Cutting planes from counting electrons and coupling spins: 5 electrons in 5 orbitals of the radical C#C[S] with its C2–S bond stretched to 2.75 Å

The radical C₂HS (SMILES C#C[S], with its heavy atoms numbered from the left), with its C2–S bond stretched from 1.63 to 2.75 Å. It lies along z. Bond lengths in Å: C1–C2 1.22. We keep 5 electrons in 5 atom-centred combinations of ROHF/6-31G* orbitals of the doublet, and freeze the other 24. They are 1 = sp(C2→S), 2 = p(S→C2), 3 = px(C1), 4 = px(C2), 5 = py(S).

H = Σ h_pq E_pq + ½ Σ (pq|rs)(E_pq E_rs − δ_qr E_ps), where E_pq = a_p†a_q + b_p†b_q, and a and b annihilate up and down electrons. Our bounds are for this finite model, defined by these rounded integrals, with h_pq = h_qp, (pq|rs) = (qp|rs) = (rs|pq) and all others zero. All energies are in millihartree.
h11 = −1916, h22 = −1480, h33 = −1289, h44 = −1659, h55 = −1397, h12 = −71, h34 = −158
(11|11) = 680, (11|22) = 264, (11|33) = 294, (11|44) = 561, (11|55) = 219, (22|22) = 479, (22|33) = 144, (22|44) = 214, (22|55) = 428, (33|33) = 624, (33|44) = 355, (33|55) = 130, (44|44) = 631, (44|55) = 183, (55|55) = 490
(12|12) = 6, (13|13) = 5, (14|14) = 68, (24|24) = 1, (25|25) = 27, (34|34) = 7
(11|12) = −2, (11|34) = −18, (22|12) = −4, (22|34) = −3, (33|12) = −4, (33|34) = −8, (44|12) = −7, (44|34) = −7, (55|12) = −8, (55|34) = −2
(13|14) = −10, (13|24) = −1, (14|23) = 1, (14|24) = 2, (15|25) = −1

How far can a lower bound on the energy E of the lowest doublet be raised by linear inequalities that can be derived by hand, with no new matrix conditions? The variational 2-RDM (two-electron reduced density matrix) lower bound, or bootstrap, is a semidefinite program. Its unknowns are the one- and two-body moments (expectation values), and it minimizes ⟨H⟩ under conditions that the true state meets. The moments that it finds, the minimizer, need not be those of any state. They can be taken real, and averaged over spin rotations and the changes of orbitals' signs that leave H unchanged. For an open shell, averaging over rotations makes the program smaller but the bound weaker. We start with the sum rules ⟨N⟩ = 5, ⟨E_pq N⟩ = 5⟨E_pq⟩ and ⟨S²⟩ = ¾, and with ⟨O†O⟩ ≥ 0 for every O that removes two electrons (the P condition), adds two (Q) or moves one (G). At each step we try several further conditions, and keep the cheapest that gains at least half as much as the best.

For orbital 1, say, α1 = a1†a1, β1 = b1†b1, n1 = E11, q1 = n1 − 1, S1 is its spin, and s1 projects on single occupation. A configuration lists the number of electrons in each orbital. The upper bound comes from a trial state, here the lowest doublet eigenvector, at −5342.044. Its main configurations, with their weights rounded down, are 11111 55.0%, 11021 13.5%, 11201 12.4%, 20111 8.6%, 02111 3.7%, 20201 3.1%. Numbers are computed in floating point unless they are called proved. Proved bounds are rounded outwards. Unproved energies and gains can be off by 1 in their last digit, as we round them so that they add up. Working uses the printed numbers, an expectation value given without working uses the unrounded moments, and a 0 may be a small number rounded.

Step 1. P, Q and G give −5351.379, which leaves a gap of 9.335. We show a few of the moments, rounded, in units of 10⁻⁴. We mostly pick ones that differ a lot from the trial state's, or that a test below depends on.
moment | meaning | trial state | minimizer
q4 | excess electrons in px(C2) | 36 | −215
s3 | px(C1) singly occupied | 6746 | 6897
q1q5 | excess electrons in sp(C2→S) times excess electrons in py(S) | 0 | 101
S1·S2 | spin correlation of sp(C2→S) and p(S→C2) | −5632 | −5739
S2·S5 | spin correlation of p(S→C2) and py(S) | 1256 | 1649
E41² | a pair from sp(C2→S) to px(C2) | −67 | −236
E51² | a pair from sp(C2→S) to py(S) | 0 | −32
Against the trial state, the minimizer changes the terms of H that move no electrons by −19.05. Among the others, it saves most on moving a pair from sp(C2→S) to px(C2) (−1.15), then two electrons from sp(C2→S) to px(C1) and px(C2) (−0.43).

To find the numbered tests, we scan thousands of simple inequalities at the minimizer, and pick a few that it breaks, favouring short ones with a large estimated gain. For contrast, we sometimes add one that it meets.

(1) X = −q3 − q4, or 2 less the electrons in px(C1) and px(C2), takes integer values, so X² ≥ X.
⟨X⟩ = ⟨−q3 − q4⟩ = −(−71) − (−215) = 286
⟨X²⟩ = ⟨2 − s3 − s4 + 2 q3q4⟩ = 20000 − 6897 − 6772 + 2(−3105) = 121
⟨½X(X − 1)⟩ = ½(121) − ½(286) = −82.5, which is impossible. The trial state gives 6.2.

(2) W = S1·S2 − S2·S5 vanishes unless p(S→C2) has an unpaired electron. If only orbital 1 has one too, W ≥ −¾, and if only 5 has, W ≥ −¼. If both have, W is 0 in the quartet and ±½√3 in the doublets. So, rounding down, W ≥ −⅞ s2.
⟨⅞ s2 + S1·S2 − S2·S5⟩ = ⅞(8128) + (−5739) − 1649 = −276, which is impossible. The trial state gives 198. Mixing in 276/474 ≈ 58% of the trial state would repair it, so alone it can close at most that much of the gap.

(3) While py(S) holds one electron, the other orbitals have spin 0 or 1, to make ½ in all. Then S5·S = ½(S² + S5² − (S − S5)²) is ¾ or −¼. So S5·S ≤ ¾ s5.
⟨S5·S⟩ = ⟨¾ s5 + S1·S5 + S2·S5 + S3·S5 + S4·S5⟩ = ¾(9940) + (−1795) + 1649 + 154 + (−114) = 7349
⟨¾ s5 − S5·S⟩ = ¾(9940) − 7349 = 106, so it holds. The trial state gives 354.

(4) An orbital that is empty or doubly occupied acts as a spin ½ (Anderson's pseudospin), which adding a pair flips. W = ¼[(n1 − 1)(n5 − 1) − (E15² + E51²)] is a product of the pseudospins of sp(C2→S) and py(S). It is ¼ or −¾ if neither is singly occupied, and otherwise 0. So W ≤ ¼(1 − s5).
⟨¼(1 − s5) − W⟩ = ⟨¼ − ¼ s5 − ¼ q1q5 + ½ E51²⟩ = 2500 − ¼(9940) − ¼(101) + ½(−32) = −26.25, which is impossible. The trial state gives 0.

A triangle inequality says that the probabilities of an occupation pattern on three spin orbitals and of its opposite have a nonnegative sum.
A condition's cost is its number of Lagrange multipliers: one for an equation or inequality, and r(r + 1)/2 for each spin block with r rows, which makes 1000 for P, Q and G. Its gain is the rise in the bound when we add it and solve again.
condition | cost | gain
(1) alone | 1 | 0.749
(2) alone | 1 | 0.821
(4) alone | 1 | 0.120
(1), (2) and (4) | 3 | 1.736
(3) for every choice of orbitals | 5 | 0.000
(1) for every choice of orbitals | 10 | 0.749
(4) for every choice of orbitals | 20 | 0.120
(2) for every choice of orbitals | 60 | 0.821
all triangle inequalities | 240 | 0.408
We keep (1), (2) and (4), and the gap falls to 7.599.

Step 2.
moment | meaning | trial state | minimizer
q1 | excess electrons in sp(C2→S) | 758 | 1162
q4 | excess electrons in px(C2) | 36 | −196
q1q4 | excess electrons in sp(C2→S) times excess electrons in px(C2) | −240 | −542
S1·S4 | spin correlation of sp(C2→S) and px(C2) | 578 | 803
E41² | a pair from sp(C2→S) to px(C2) | −67 | −376

(5) X = q1 + q2, the electrons in sp(C2→S) and p(S→C2) less 2, takes integer values, so X² ≥ X.
⟨X⟩ = ⟨q1 + q2⟩ = 1162 + (−952) = 210
⟨X²⟩ = ⟨2 − s1 − s2 + 2 q1q2⟩ = 20000 − 7871 − 8066 + 2(−1990) = 83
⟨½X(X − 1)⟩ = ½(83) − ½(210) = −63.5, which is impossible. The trial state gives 6.2.

(6) The spin of px(C1) can couple to px(C2) only while that holds one electron, and S3·S4 is −¾ in a singlet and ¼ in a triplet. So S3·S4 ≥ −¾ s4.
⟨¾ s4 + S3·S4⟩ = ¾(6720) + (−4989) = 51, so it holds. The trial state gives 97.

(7) X = β1 + α3 + β3 + α4 + β4 − 2 takes integer values, so X(X − 1) ≥ 0.
⟨½X(X − 1)⟩ = ⟨3 − 2 β1 − 2 α3 − 2 β3 − 2 α4 − 2 β4 + β1α3 + β1β3 + β1α4 + β1β4 + α3β3 + α3α4 + β3α4 + α3β4 + β3β4 + α4β4⟩ = 30000 − 2(5581) − 2(4998) − 2(4998) − 2(4902) − 2(4902) + 3164 + 2568 + 2338 + 2874 + 1547 + 15 + 3341 + 3341 + 15 + 1542 = −17, which is impossible. The trial state gives 2.5.

(8) W = 5 S3·S4 − 3 S1·S4 vanishes unless px(C2) has an unpaired electron. If only orbital 3 has one too, W ≥ −15/4, and if only 1 has, W ≥ −¾. If both have, W is ½ in the quartet and −4 or 3 in the doublets. So W ≥ −4 s4.
⟨4 s4 + 5 S3·S4 − 3 S1·S4⟩ = 4(6720) + 5(−4989) − 3(803) = −474, which is impossible. The trial state gives 439. So alone it can close at most 474/913 ≈ 52% of the gap.

condition | cost | gain
(5) alone | 1 | 0.079
(7) alone | 1 | 0.180
(8) alone | 1 | 0.384
(3) for every choice of orbitals | 5 | 0.000
(5) for every choice of orbitals | 10 | 0.079
(6) for every choice of orbitals | 20 | 0.000
(7) for every choice of orbitals | 30 | 0.184
(8) for every choice of orbitals | 60 | 0.606
all triangle inequalities | 240 | 0.314
We keep (8) alone, and the gap falls to 7.215.

Step 3.
moment | meaning | trial state | minimizer
q1 | excess electrons in sp(C2→S) | 758 | 1209
q4 | excess electrons in px(C2) | 36 | −199
q1q5 | excess electrons in sp(C2→S) times excess electrons in py(S) | 0 | 107
S1·S2 | spin correlation of sp(C2→S) and p(S→C2) | −5632 | −5711
E41² | a pair from sp(C2→S) to px(C2) | −67 | −357

(9) W = 5 S1·S2 − 3 S2·S5 vanishes unless p(S→C2) has an unpaired electron. If only orbital 1 has one too, W ≥ −15/4, and if only 5 has, W ≥ −¾. If both have, W is ½ in the quartet and −4 or 3 in the doublets. So W ≥ −4 s2.
⟨4 s2 + 5 S1·S2 − 3 S2·S5⟩ = 4(8016) + 5(−5711) − 3(1303) = −400, which is impossible. The trial state gives 465. So alone it can close at most 400/865 ≈ 46% of the gap.

(10) W = ¼[(n1 − 1)(n5 − 1) + (E15² + E51²)] is a product of the pseudospins of sp(C2→S) and py(S). It is ¼ or −¾ if neither is singly occupied, and otherwise 0. So W ≤ ¼(1 − s5).
⟨¼(1 − s5) − W⟩ = ⟨¼ − ¼ s5 − ¼ q1q5 − ½ E51²⟩ = 2500 − ¼(9935) − ¼(107) − ½(21) = −21, which is impossible. The trial state gives 0.

condition | cost | gain
(9) alone | 1 | 0.222
(10) alone | 1 | 0.073
(10) for every choice of orbitals | 20 | 0.073
(7) for every choice of orbitals | 30 | 0.094
(9) for every choice of orbitals | 60 | 0.222
all triangle inequalities | 240 | 0.139
We keep (9) alone, and the gap falls to 6.993.

In one more step we solve with 6 conditions, but the one that we would keep narrows the gap by under 1%. We stop without it.

Erdahl's T1 condition is ⟨O†O + OO†⟩ ≥ 0 for any sum O of products of three annihilators. The three-body terms cancel. T2 is like T1, but for products of a creator followed by two annihilators. T2′ extends T2 by letting each of its two squares add its own single annihilators, on any of the same orbitals, to O.
These three additions cost 5, and close 25% of the gap. Leaving out each addition in turn would lose 1.783, 0.595 and 0.222. For comparison, P, Q and G would leave 1.167 with all of T1 at a cost of 875, or 0.175 with all of T2′ at a cost of 10455. On top of all of T2′, our inequalities would add next to nothing.

For the member of the multiplet with Sz = S, which S₊ annihilates, instead of the average over rotations, P, Q and G alone would cost 2795 and leave an energy gap of 4.867.

For the conditions that we kept, the Lagrange multipliers write H as a constant plus terms with nonnegative expectation values (a sum-of-squares certificate, too long to print). Rounding them and the trial state, checking in exact arithmetic and rounding the result outwards proves −5349.037 ≤ E ≤ −5342.043.
Evaluating the certificate in the trial state shows where the remaining gap is, rounded so as to add up: 0.980 in P, 0.774 in Q, 3.329 in G, 0.578 in (1), (2) and (4), 0.922 in (8) and 0.410 in (9).